Building Bazley's bound for ¹A′, ³A′ and ³A″ in BeLiH⁶⁺ (equilateral triangle, R = 1 bohr)

Two electrons move in the continuum around fixed nuclei: Be, Li and H form an equilateral triangle of side R, where R = 1. In atomic units Ĥ = h₁ + h₂ + 1/r₁₂, with h = −∇²/2 − 4/r_Be − 3/r_Li − 1/r_H. Energies omit the nuclear repulsion, 3/1 + 4/1 + 12/1 = 19. The point group is Cs, with Be at (0.45, 0, 0), Li at (−0.52, 0.24, 0) and H at (−0.24, −0.72, 0). In each of the sectors ¹A′ (totally symmetric), ³A′ and ³A″ (transforming like z), the levels are E₀ ≤ E₁ ≤ …, with each multiplet counted once. Which configurations carry the lower bound on E₀?

Bounds are rounded outwards (lower ones down, upper ones up). Gaps and percentages come from the printed numbers.

The states of h below −2.62 are counted by the eigenvalues above 1 of its Birman–Schwinger kernel. Expanding that in 1518 Sturmians, with a bound on the rest, shows that eigenvalue number 14 is at most 0.95, so there are only 13: 9×a′ + 4×a″. Gaussian orbitals |i⟩ approximate those, and 6×a′ + 2×a″ more, marked °, allow for correlation. Bounds on their residuals prove h ≥ Σ eᵢ|i⟩⟨i| − 2.62(1 − P), where P projects on all 21. These are the main ones used below, with their radius about the centre of charge, their mean inverse distance from each kind of centre (which shows where they sit) and their e:

orbital | √⟨r²⟩ | ⟨1/r_Be⟩ | ⟨1/r_Li⟩ | ⟨1/r_H⟩ | e
1a′ | 0.582 | 3.74 | 1.21 | 1.06 | −12.207
2a′ | 0.737 | 1.47 | 2.97 | 1.03 | −9.063
3a′ | 0.970 | 1.17 | 1.09 | 1.69 | −5.956
1a″ | 1.02 | 1.18 | 1.03 | 0.91 | −5.422
4a′ | 1.4 | 1.11 | 0.77 | 0.72 | −4.525
5a′ | 1.2 | 1.18 | 1.22 | 0.88 | −4.200
7a′ | 1.6 | 0.80 | 0.90 | 0.62 | −3.504
2a″ | 1.5 | 0.86 | 0.88 | 0.71 | −3.499
4a″ | 2.2 | 0.63 | 0.58 | 0.54 | −2.749
10a′° | 1.4 | 1.68 | 1.07 | 0.86 | −2.096
11a′° | 1.2 | 1.95 | 1.87 | 0.97 | −1.801
14a′° | 1.4 | 2.06 | 1.63 | 0.84 | −1.060
6a″° | 1.5 | 1.45 | 1.03 | 0.81 | −0.707

Without repulsion a configuration has its bare energy, the sum of its e. A state with an electron outside P is only known to lie above −12.207 − 2.62 = −14.827, a ceiling on every bound from these orbitals. Bazley's projection restores part of the repulsion: by Cauchy–Schwarz, 1/r₁₂ is at least the operator that is (Q r₁₂ Q)⁻¹ on a set Q of configurations and 0 elsewhere, so that replacement lowers every level. A bound is set either by an eigenvalue of the matrix inside Q or by something left outside. Q starts from the lowest configuration. Each later step adds the lowest one outside if that holds the bound down, and otherwise the one that gains most at that step. The first few give a certificate: with their bare energies D on a diagonal and a rounded matrix M ≥ Q r₁₂ Q, completing squares in D + M⁻¹ − x leaves as many negative ones as there are eigenvalues below x. That is done with the exact M⁻¹ and shown rounded, without terms under 0.0005, and rounding M and x can leave it a little below the table's row for the same configurations. The conclusions use each table's last row, and not these short certificates.

¹A′ has 15·16/2 (a′⊗a′) + 6·7/2 (a″⊗a″) = 141 configurations. From above, 256 correlated Gaussians give −22.2992, which leaves 2.1148 to recover from bare (1a′)².

added to Q | its bare energy | bound set by | E₀ ≥ | recovered
(1a′)² | −12.207 − 12.207 = −24.414 | Q's matrix | −22.746 | 78.9%
1a′ 2a′ | −12.207 − 9.063 = −21.270 | Q's matrix | −22.697 | 81.2%
1a′ 4a′ | −12.207 − 4.525 = −16.732 | Q's matrix | −22.661 | 82.9%
1a′ 10a′° | −12.207 − 2.096 = −14.303 | Q's matrix | −22.629 | 84.4%
(2a′)² | −9.063 − 9.063 = −18.126 | Q's matrix | −22.612 | 85.2%
1a′ 14a′° | −12.207 − 1.060 = −13.267 | Q's matrix | −22.594 | 86.1%
1a′ 11a′° | −12.207 − 1.801 = −14.008 | Q's matrix | −22.584 | 86.5%
all 141 |  | Q's matrix | −22.467 | 92.1%

For the first three, with x = −22.666:

rows of M | rows of M⁻¹, to four decimals | diagonal of D + M⁻¹ − x
0.601  −0.165  −0.141 | 1.7937  0.3197  0.1791 | 0.0457
−0.165  0.890  0.064 | 0.3197  1.1846  −0.0237 | 2.5806
−0.141  0.064  1.298 | 0.1791  −0.0237  0.7910 | 6.7250

The quadratic form is about 6.725(v₃ + 0.027v₁ − 0.004v₂)² + 2.580(v₂ + 0.124v₁)² + 0.0011v₁². Outside Q nothing is below 1a′ 3a′ at −18.163, so E₀ ≥ −22.666, against the table's −22.661.

³A′ has 15·14/2 (a′⊗a′) + 6·5/2 (a″⊗a″) = 120 configurations. From above, 256 correlated Gaussians give −20.2380, which leaves 1.0320 to recover from bare 1a′ 2a′.

added to Q | its bare energy | bound set by | E₀ ≥ | recovered
1a′ 2a′ | −12.207 − 9.063 = −21.270 | Q's matrix | −20.344 | 89.7%
2a′ 5a′ | −9.063 − 4.200 = −13.263 | Q's matrix | −20.332 | 90.9%
2a′ 10a′° | −9.063 − 2.096 = −11.159 | Q's matrix | −20.324 | 91.7%
2a′ 4a′ | −9.063 − 4.525 = −13.588 | Q's matrix | −20.311 | 92.9%
1a′ 5a′ | −12.207 − 4.200 = −16.407 | Q's matrix | −20.306 | 93.4%
1a′ 14a′° | −12.207 − 1.060 = −13.267 | Q's matrix | −20.301 | 93.9%
1a′ 7a′ | −12.207 − 3.504 = −15.711 | Q's matrix | −20.294 | 94.6%
all 120 |  | Q's matrix | −20.263 | 97.6%

For the first three, with x = −20.325:

rows of M | rows of M⁻¹, to four decimals | diagonal of D + M⁻¹ − x
1.080  −0.139  −0.112 | 0.9477  0.1041  0.0806 | 0.0027
−0.139  1.330  −0.084 | 0.1041  0.7661  0.0533 | 7.8281
−0.112  −0.084  1.426 | 0.0806  0.0533  0.7107 | 9.8767

The quadratic form is about 9.877(v₃ + 0.008v₁ + 0.005v₂)² + 7.828(v₂ + 0.013v₁)² + 0.0007v₁². Outside Q nothing is below 1a′ 3a′ at −18.163, so E₀ ≥ −20.325, against the table's −20.324.

³A″ has 15·6 (a′⊗a″) = 90 configurations. From above, 256 correlated Gaussians give −16.6131, which leaves 1.0159 to recover from bare 1a′ 1a″.

added to Q | its bare energy | bound set by | E₀ ≥ | recovered
1a′ 1a″ | −12.207 − 5.422 = −17.629 | Q's matrix | −16.736 | 87.9%
1a′ 4a″ | −12.207 − 2.749 = −14.956 | Q's matrix | −16.716 | 89.9%
1a′ 6a″° | −12.207 − 0.707 = −12.914 | Q's matrix | −16.696 | 91.8%
1a″ 4a′ | −5.422 − 4.525 = −9.947 | Q's matrix | −16.687 | 92.7%
1a′ 2a″ | −12.207 − 3.499 = −15.706 | Q's matrix | −16.682 | 93.2%
1a″ 10a′° | −5.422 − 2.096 = −7.518 | Q's matrix | −16.676 | 93.8%
2a′ 2a″ | −9.063 − 3.499 = −12.562 | Q's matrix | −16.671 | 94.3%
all 90 |  | Q's matrix | −16.641 | 97.3%

For the first three, with x = −16.697:

rows of M | rows of M⁻¹, to four decimals | diagonal of D + M⁻¹ − x
1.119  −0.254  −0.135 | 0.9477  0.1552  0.1557 | 0.0157
−0.254  2.087  −0.534 | 0.1552  0.5583  0.2357 | 2.2993
−0.135  −0.534  1.354 | 0.1557  0.2357  0.8470 | 4.6300

The quadratic form is about 4.630(v₃ + 0.034v₁ + 0.051v₂)² + 2.287(v₂ + 0.064v₁)² + 0.0009v₁². Outside Q nothing is below 1a′ 2a″ at −15.706, so E₀ ≥ −16.697, against the table's −16.696.

Taking out of the full Q every configuration with an orbital of one symmetry lowers the bounds by:

orbitals | ¹A′ | ³A′ | ³A″
a′ | 1.947 (to bare (1a′)²) | 1.007 (to bare 1a′ 2a′) | 0.988 (to bare 1a′ 1a″)
a″ | 0.023 | 0.003 | 0.988 (to bare 1a′ 1a″)

The full bounds took 12 s. In the vector that attains each (uncertified), the slack comes from the projected repulsion and from replacing h by e. Those two parts reach from the unrounded bound up to that vector's own true energy, and so need not add up to the gap to the Gaussians' upper bound. That gap is also given relative to the ionization energy (the ion's ground energy, from a separate trial function, less this level's upper bound: −12.200 + 22.299 = 10.099 for ¹A′, −12.200 + 20.238 = 8.038 for ³A′, −12.200 + 16.613 = 4.413 for ³A″).

sector | leading weights | true − projected repulsion | ⟨h₁ + h₂⟩ − bare | gap
¹A′ | (1a′)² 0.970, 1a′ 2a′ 0.023, 1a′ 4a′ 0.0019 | 1.9929 − 1.8234 = 0.1695 | 0.0187 | 0.1678 (1.7%)
³A′ | 1a′ 2a′ 0.998, 1a′ 5a′ 0.00038 | 1.0069 − 0.9942 = 0.0127 | 0.0135 | 0.0250 (0.31%)
³A″ | 1a′ 1a″ 0.988, 1a′ 4a″ 0.0050, 1a′ 2a″ 0.0036 | 0.9756 − 0.9545 = 0.0211 | 0.0112 | 0.0279 (0.63%)